Weighted clusters for the spin-1/2 XXZ model on the pendant-spin lonsdaleite lattice, J = (1, 0.8, 0.5), Δ = 3

Spins 1/2 sit on the infinite lonsdaleite lattice with one extra site hanging from every site. Its 3D cell has eight sites (A1 to A4, B1 to B4), and A2(−1,0,0) is A2 shifted by (−1,0,0) cells. Each cell's twelve bonds form three symmetry classes:
class 1, J₁ = 1: A1–A2, A1–A2(−1,0,0), A1–A2(0,1,0), A3–A4, A3–A4(−1,0,0), A3–A4(0,1,0) (making sheets)
class 2, J₂ = 0.8: A1–A3, A2–A4(0,0,−1) (making dimers)
class 3, J₃ = 0.5: A1–B1, A2–B3, A3–B4, A4–B2 (to the pendant sites, making dimers)
H = Σ J (SˣᵢSˣⱼ + SʸᵢSʸⱼ + Δ SᶻᵢSᶻⱼ) counts each bond once, with Δ = 3 and ħ = 1. Bound the ground-state energy per site, e.

Bounds are rounded outwards (lower ones down, upper ones up). Gaps and percentages come from the printed numbers.

Let t₁, t₂, t₃ be the means of ⟨SˣSˣ + SʸSʸ⟩ over each class and z₁, z₂, z₃ those of ⟨SᶻSᶻ⟩ over each class. Then e = 0.75 t₁ + 0.2 t₂ + 0.25 t₃ + 2.25 z₁ + 0.6 z₂ + 0.75 z₃. One bond splits by its total Sᶻ, with levels −1.25, −0.25, 0.75 in class 1; −1, −0.2, 0.6 in class 2; −0.625, −0.125, 0.375 in class 3. Term by term, e ≥ −(3/4) × 1.25 − (1/4) × 1 − (1/2) × 0.625 = −1.5000.

Any state bounds e from above. These repeat a unit along the given cell vectors, perhaps with commuting or disjoint gates on top, so that interval arithmetic can evaluate them on the infinite lattice.
optimized unit | repeated by | e ≤
eight unentangled spins | (1,0,0) (0,1,0) (0,0,1) | −0.9 + 10⁻⁶
eight spins with 12 commuting gates exp(−iθSᶻSᶻ), one a bond, in local axes | (1,0,0) (0,1,0) (0,0,1) | −0.9276
two 11-site and two 1-site clusters | (1,2,0) (1,1,−1) (1,−1,0) | −0.9171
one 16-site cluster joined by two 4-site gates | (1,2,0) (1,1,−1) (1,0,0) | −0.9260

For Anderson's cluster bound, spread one cell's total couplings, 6 for t₁, 1.6 for t₂, 2 for t₃, 18 for z₁, 4.8 for z₂ and 6 for z₃, over the matching terms in a cluster, to make an operator W. Averaged over its symmetry copies, ⟨W⟩ = 8e in the ground state, so e ≥ λ/8 for its lowest eigenvalue λ. The weights can be tuned, and other terms added with weights that cancel over equivalent places, since neither changes that average. These are six of 48 clusters tried with tuned weights, each the best trade-off of bound and simplicity in its size range, except IV, picked as a weaker contrast:
I, A1 with its five neighbours: A1, A3, B1, A2, A2(−1,0,0), A2(0,1,0)
II, A1 with its five neighbours and one further site: A1, A2, A3, A2(−1,0,0), A2(0,1,0), B1, B3
III, a class-1 bond with its eight neighbours: A1, A2, B1, B3, A3, A4(0,0,−1), A1(1,0,0), A1(0,−1,0), A2(−1,0,0), A2(0,1,0)
IV, a class-2 bond with its eight neighbours: A1, A3, B1, B4, A2, A4, A2(−1,0,0), A2(0,1,0), A4(−1,0,0), A4(0,1,0)
V, a class-1 bond with its eight neighbours and two further sites: A1, A2, B1, B3, A3, A4(0,0,−1), A4, A3(0,0,−1), A1(1,0,0), A1(0,−1,0), A2(−1,0,0), A2(0,1,0)
VI, a class-1 bond with its eight neighbours and four further sites: A1, A2, B1, B3, A3, A4(0,0,−1), A4, A3(0,0,−1), B4, B2(0,0,−1), A1(1,0,0), A1(0,−1,0), A2(−1,0,0), A2(0,1,0)

The table has certified lower bounds on e, with the number of free weights in brackets. The gap is from a row's best bound to the best trial state's energy, relative to that energy's magnitude, 0.9276.
cluster | sites | bonds by class | equal weights | tuned weights | added pair terms | added four-site terms | gap | seconds
I | 6 | 3+1+1 | −0.9489 | none free | none free | none free | 2.3% | <0.1
II | 7 | 3+1+2 | −0.9558 | −0.9451 (4) | −0.9320 (12) | −0.9319 (63) | 0.46% | 1
III | 10 | 5+2+2 | −0.9465 | −0.9326 (2) | −0.9319 (8) | not run | 0.46% | 0.9
IV | 10 | 6+1+2 | −0.9422 | none free | none free | none free | 1.6% | 0.2
V | 12 | 7+2+2 | −0.9731 | −0.9316 (4) | −0.9288 (14) | not run | 0.13% | 3
VI | 14 | 7+2+4 | −0.9603 | −0.9309 (6) | −0.9288 (24) | not run | 0.13% | 12
On V, tuned weights close 91% of the gap from −0.9731 and added pair terms 6.2%.

Number the sites of III from 1 to 10. Each row's terms share its weight evenly.
for | terms | equal weight | mean in a ground state of that W | tuned weight
t₁ | 1–2 | 1.2 | −0.044 | 0.7
t₁ | 1–9, 1–10, 2–7, 2–8 | 4.8 | −0.091 | 5.3
t₂ | 1–5, 2–6 | 1.6 | −0.056 | 1.6
t₃ | 1–3, 2–4 | 2 | −0.073 | 2
z₁ | 1–2 | 3.6 | −0.225 | 17.7
z₁ | 1–9, 1–10, 2–7, 2–8 | 14.4 | −0.240 | 0.3
z₂ | 1–5, 2–6 | 4.8 | −0.238 | 4.8
z₃ | 1–3, 2–4 | 6 | −0.239 | 6
Equal weights let t₁ be −0.091 on 1–9 but −0.044 on the equivalent 1–2. Tuning gives these two terms the weights 1.3 and 0.70, and both means become −0.061 in a mixture of the tuned W's lowest states. For total Sᶻ = 0, 1, 2, 3, 4, W's lowest levels are −7.4608, −7.4274, −7.3107, −6.2044, −4.8862, and no other sector goes below the least of them. With these rounded weights, interval Cholesky factorization proves W ≥ −7.4609, so e ≥ −0.9327. The table's −0.9326 comes from a separate certificate, with the weights tuned to seven decimals.

That optimum still tells apart operators that the lattice makes equivalent. Added terms equalize the set below, the best of up to four tried, using one of the six further free weights.
added terms | mean beforehand | weight
Sᶻ₁Sᶻ₆, Sᶻ₂Sᶻ₅ | 0.241 | −9.8
Sᶻ₆Sᶻ₇, Sᶻ₆Sᶻ₈, Sᶻ₅Sᶻ₉, Sᶻ₅Sᶻ₁₀ | 0.242 | 9.8
The eight earlier weights are now 1.8, 4.2, 1.6, 2, 7.5, 10.5, 4.8, 6. With this rounding, W ≥ −7.4556, so e ≥ −0.9320, a gain of 0.0007. The table's −0.9319 comes from a separate certificate, with all eight free weights tuned to seven decimals.

The best lower bound is the table's entry for V with added pair terms, whose certificate isn't printed. So −0.9288 ≤ e ≤ −0.9276. Quantum Monte Carlo on 1152 sites at temperature 1/40 gives an uncertified −0.9278 ± 0.0002.

Retuning cluster V, without added terms, at other values of Δ gives these bounds, beside some of its uncertified means:
Δ | e ≥ | z₁ | z₂ | z₃
0 | −0.3403 | −0.05 | −0.03 | −0.04
1 | −0.4188 | −0.12 | −0.10 | −0.12
2 | −0.6493 | −0.23 | −0.23 | −0.23
4 | −1.2234 | −0.24 | −0.25 | −0.25
5 | −1.5186 | −0.25 | −0.25 | −0.25
7 | −2.1132 | −0.25 | −0.25 | −0.25
Used as a trial state at another Δ, the original ground state has energy e + (0.75 z₁ + 0.2 z₂ + 0.25 z₃)(Δ − 3), which can't be below that row's bound. Since e ≤ −0.9276, Δ = 5 gives 0.75 z₁ + 0.2 z₂ + 0.25 z₃ ≥ (−1.5186 + 0.9276)/2 ≥ −0.296 and Δ = 2 gives 0.75 z₁ + 0.2 z₂ + 0.25 z₃ ≤ (−0.6493 + 0.9276)/(−1) ≤ −0.278.